Density-matrix bounds for cyclic CH₃BS as the orbital space grows

The model geometry is Cs, with these bond lengths in Å: C–S 1.87; B–C 1.54; B–S 1.74; C–H1, C–H2 1.09; B–H3 1.19. Angles: H1–C–B 121°, H3–B–C 149°. Dihedrals: H1–C–B–S −102°, S–C–B–H3 180°. H(M) is the Coulomb Hamiltonian of 10 electrons in the 5 highest filled orbitals of restricted Hartree–Fock/cc-pVDZ and the first M − 5 of their MP2 natural virtual orbitals, with 10 inner orbitals (9 a′, 1 a″) kept full. This finite model is defined by its integrals in double precision, and its lower bounds say nothing about the continuum.

Orbitals (Cs labels; main atomic weights; outer means beyond the valence shells):
1 (a″): σ(C–H); C 2p 54%, H1/H2 1s 35%
2 (a′): σ(B–C, B–H3); B 2p 29%, H3 1s 21%, C 2p 19%
3 (a′): σ(C–S, B–S); S 3p 59%, B 2p 17%
4 (a′): σ(C–S, B–C); C 2p 40%, S 3p 34%
5 (a″): mixed; S 3p 80%, B 2p 9%
6 (a′): σ*(C–S); C 2p 41%, S 3p 37%
7 (a″): mixed; B 2p 52%, S 3p 12%, non-valence 30%
8 (a′): partly outer
9 (a′): outer
10 (a″): partly outer

E(M) is its lowest singlet eigenvalue, in millihartree (mEh) from the Hartree–Fock determinant Φ, at −461.8182 hartree. How tight are the lower bounds at M = 6, 7, 8, 9 and 10, and does a bound for one space hold in the next?

Energy bounds are rounded outwards (lower ones down, upper ones up), and the tabulated MP2, CCSD and CCSD(T) energies towards E. The gaps and percentages that follow come from the printed numbers, and are rounded up where marked ≤.

⟨H⟩ is linear in the one- and two-electron density matrices (the moments), so its minimum under conditions that every state obeys is a lower bound, here certified in interval arithmetic. The minimizing moments are called the optimum. With annihilators a, occupations n = a†a and their total N, ⟨B†B⟩ ≥ 0 for any linear combination B of monomials aa (D), a†a† (Q) or a†a (G). For aaa (T1) or a†aa (T2), the three-electron terms cancel in ⟨B†B + BB†⟩ ≥ 0. The moments are spin-invariant, and obey the sum rules ⟨X(N − 10)⟩ = ⟨XS_z⟩ = 0 for X = 1 or a†a.

The MP2 occupations of orbitals 6 to 10 are 0.033, 0.022, 0.019, 0.012, 0.012. Full CI gives the trial states Ψ, which are numerically exact.
M | determinants | totally symmetric singlet functions | distinct moments | E ≤
6 | C(6,5)² = 36 | 13 | 204 | −14.6015
7 | C(7,5)² = 441 | 104 | 353 | −30.1997
8 | C(8,5)² = 3,136 | 606 | 583 | −49.3241
9 | C(9,5)² = 15,876 | 2,688 | 918 | −60.60
10 | C(10,5)² = 63,504 | 9,772 | 1,358 | −72.48

Lower bounds, each with its gap over the correlation energy −E(M) and its seconds (– was not run):
M | DQ | DQG | DQG+T1 | DQG+T1+T2
6 | −14.6016 (≤ 0.00069%, 0.05) | −14.6016 (≤ 0.00069%, 0.1) | −14.6016 (≤ 0.00069%, 0.2) | −14.6016 (≤ 0.00069%, 0.6)
7 | −84.6 (180%, 0.08) | −31.322 (3.7%, 0.2) | −30.916 (2.4%, 0.4) | −30.2467 (0.16%, 2.5)
8 | −262 (431%, 0.2) | −53.76 (9.0%, 0.4) | −50.834 (3.1%, 0.9) | −49.4538 (0.26%, 8.0)
9 | −350 (478%, 0.8) | −71.58 (18%, 1.4) | −64.34 (6.2%, 3.4) | –
10 | −501 (591%, 1.7) | −90.41 (25%, 2.9) | −79.35 (9.5%, 7.7) | –
At M = 6 there are only two holes, for which Q is exact.

At M = 7 (moments are uncertified), the DQG optimum violates T1, for example on orbitals 3 [σ(C–S, B–S)], 4 [σ(C–S, B–C)], 5 [mixed], 6 [σ*(C–S)] and 7 [mixed]. Take B₁ = a₅↑a₄↑a₃↓, B₂ = a₅↓a₄↑a₃↑, B₃ = a₇↑a₆↓a₄↑ and B₄ = a₇↓a₇↑a₅↑, with {B₂†, B₄} = 0 (braces are anticommutators).
rounded mean of | Ψ | DQG
{B₁†, B₁} = n₃↓n₄↑n₅↑ + (1−n₃↓)(1−n₄↑)(1−n₅↑) = 1 − n₃↓ − n₄↑ − n₅↑ + n₃↓n₄↑ + n₃↓n₅↑ + n₄↑n₅↑ | 0.975939 | 0.975710
{B₂†, B₂} = n₃↑n₄↑n₅↓ + (1−n₃↑)(1−n₄↑)(1−n₅↓) | 0.974800 | 0.974473
{B₃†, B₃} = n₄↑n₆↓n₇↑ + (1−n₄↑)(1−n₆↓)(1−n₇↑) | 0.002969 | 0.003549
{B₄†, B₄} = n₅↑n₇↑n₇↓ + (1−n₅↑)(1−n₇↑)(1−n₇↓) | 0.001672 | 0.001527
{B₁†, B₂} = [n₄↑ + (1−n₄↑)]a†₃↓a†₅↑a₅↓a₃↑ = a†₃↓a†₅↑a₅↓a₃↑ | −0.001180 | −0.001781
{B₁†, B₃} = −[n₄↑ + (1−n₄↑)]a†₃↓a†₅↑a₇↑a₆↓ = −a†₃↓a†₅↑a₇↑a₆↓ | 0.045126 | 0.048115
{B₁†, B₄} = [n₅↑ + (1−n₅↑)]a†₃↓a†₄↑a₇↓a₇↑ = a†₃↓a†₄↑a₇↓a₇↑ | −0.009991 | −0.014277
{B₂†, B₃} = −[n₄↑ + (1−n₄↑)]a†₃↑a†₅↓a₇↑a₆↓ = −a†₃↑a†₅↓a₇↑a₆↓ | −0.012919 | −0.018060
{B₃†, B₄} = −[n₇↑ + (1−n₇↑)]a†₄↑a†₆↓a₇↓a₅↑ = −a†₄↑a†₆↓a₇↓a₅↑ | 0.000004 | 0.000385
For B = 3B₁ − B₂ − 47B₃ + 38B₄, the last column gives ⟨B†B + BB†⟩ = 9×0.975710 + 0.974473 + 2209×0.003549 + 1444×0.001527 + 6×0.001781 − 282×0.048115 − 228×0.014277 − 94×0.018060 − 3572×0.000385 = −0.085168, against 2.506066 in Ψ. Alone, this 4×4 block gains next to nothing.

At M = 7, the DQG optimum violates T2, for example on orbitals 3 [σ(C–S, B–S)], 4 [σ(C–S, B–C)], 5 [mixed], 6 [σ*(C–S)] and 7 [mixed]. Take B₁ = a†₇↓a₇↑a₆↑, B₂ = a†₄↓a₇↑a₅↑ and B₃ = a†₃↓a₇↑a₅↑.
rounded mean of | Ψ | DQG
{B₁†, B₁} = n₆↑n₇↑(1−n₇↓) + (1−n₆↑)(1−n₇↑)n₇↓ = n₇↓ + n₆↑n₇↑ − n₆↑n₇↓ − n₇↑n₇↓ | 0.00302 | 0.00254
{B₂†, B₂} = (1−n₄↓)n₅↑n₇↑ + n₄↓(1−n₅↑)(1−n₇↑) | 0.00091 | 0.00113
{B₃†, B₃} = (1−n₃↓)n₅↑n₇↑ + n₃↓(1−n₅↑)(1−n₇↑) | 0.00054 | 0.00032
{B₁†, B₂} = [n₇↑ + (1−n₇↑)]a†₄↓a†₆↑a₇↓a₅↑ = a†₄↓a†₆↑a₇↓a₅↑ | 0.00020 | 0.00057
{B₁†, B₃} = [n₇↑ + (1−n₇↑)]a†₃↓a†₆↑a₇↓a₅↑ = a†₃↓a†₆↑a₇↓a₅↑ | 0.00064 | 0.00087
{B₂†, B₃} = −[n₅↑n₇↑ − (1−n₅↑)(1−n₇↑)]a†₃↓a₄↓ = (1 − n₅↑ − n₇↑)a†₃↓a₄↓ | −0.00036 | −0.00040
For B = B₁ − B₂ − 2B₃, the last column gives ⟨B†B + BB†⟩ = 0.00254 + 0.00113 + 4×0.00032 − 2×0.00057 − 4×0.00087 − 4×0.00040 = −0.00127, against 0.00169 in Ψ. Alone, this 3×3 block gives E ≥ −31.316, closing 0.5% of the gap.

At M = 8, the DQG optimum violates T1, for example on orbitals 5, 7 [mixed] and 8 [partly outer]. For B = a₈↑a₇↑a₅↑, {B†, B} = n₅↑n₇↑n₈↑ + (1−n₅↑)(1−n₇↑)(1−n₈↑) = 1 − n₅↑ − n₇↑ − n₈↑ + n₅↑n₇↑ + n₅↑n₈↑ + n₇↑n₈↑ has the mean 0.0005 in Ψ, but −0.0007 in that optimum. Alone, this inequality gives E ≥ −53.74, closing 0.5% of the gap.

At M = 8, the DQG optimum violates T2, for example on orbitals 4 [σ(C–S, B–C)], 5, 7 [mixed] and 8 [partly outer]. Take B₁ = a†₅↓a₈↓a₅↑ and B₂ = a†₄↑a₇↑a₅↑.
rounded mean of | Ψ | DQG
{B₁†, B₁} = n₅↑(1−n₅↓)n₈↓ + (1−n₅↑)n₅↓(1−n₈↓) = n₅↓ − n₅↑n₅↓ + n₅↑n₈↓ − n₅↓n₈↓ | 0.0070 | 0.0074
{B₂†, B₂} = (1−n₄↑)n₅↑n₇↑ + n₄↑(1−n₅↑)(1−n₇↑) | 0.0018 | −0.0003
{B₁†, B₂} = −[n₅↑ + (1−n₅↑)]a†₄↑a†₈↓a₇↑a₅↓ = −a†₄↑a†₈↓a₇↑a₅↓ | −0.0018 | −0.0033
The last column's −0.0003 for B₂ is already impossible, and the cross term makes it worse. For B = B₁ + 2B₂, ⟨B†B + BB†⟩ = 0.0074 − 4×0.0003 − 4×0.0033 = −0.0070, against 0.0070 in Ψ. Alone, this 2×2 block gives E ≥ −53.68, closing 1.8% of the gap.

The best bounds enclose the fall in E at each step. The last two columns name the first trial state that lies below the smaller space's lower bound.
step | at least | at most | undercuts DQG | undercuts DQ
6 → 7 | −14.6016 − (−30.1997) = 15.5981 | −14.6015 − (−30.2467) = 15.6452 | M = 7 | M = 7
7 → 8 | −30.2467 − (−49.3241) = 19.0774 | −30.1997 − (−49.4538) = 19.2541 | M = 8 | none here
8 → 9 | −49.4538 − (−60.60) = 11.1462 | −49.3241 − (−64.34) = 15.0159 | M = 9 | none here
9 → 10 | −64.34 − (−72.48) = 8.14 | −60.60 − (−79.35) = 18.75 | M = 10 | none here
So a bound does not carry over: the best one for M = 6, 7, 8 or 9 is provably false in the next space.

Floating-point approximations, and the side of E(M) on which the bounds put them:
M | MP2 | CCSD | CCSD(T)
6 | −9.1 above | −14.6015 undecided | −14.6015 undecided
7 | −21.7 above | −30.038 above | −30.134 above
8 | −40.7 above | −48.99 above | −49.127 above
9 | −50.8 above | −60.15 above | −60.37 above
10 | −61.9 above | −71.91 above | −72.22 above
With all 46 virtual orbitals, MP2 gives −189.6.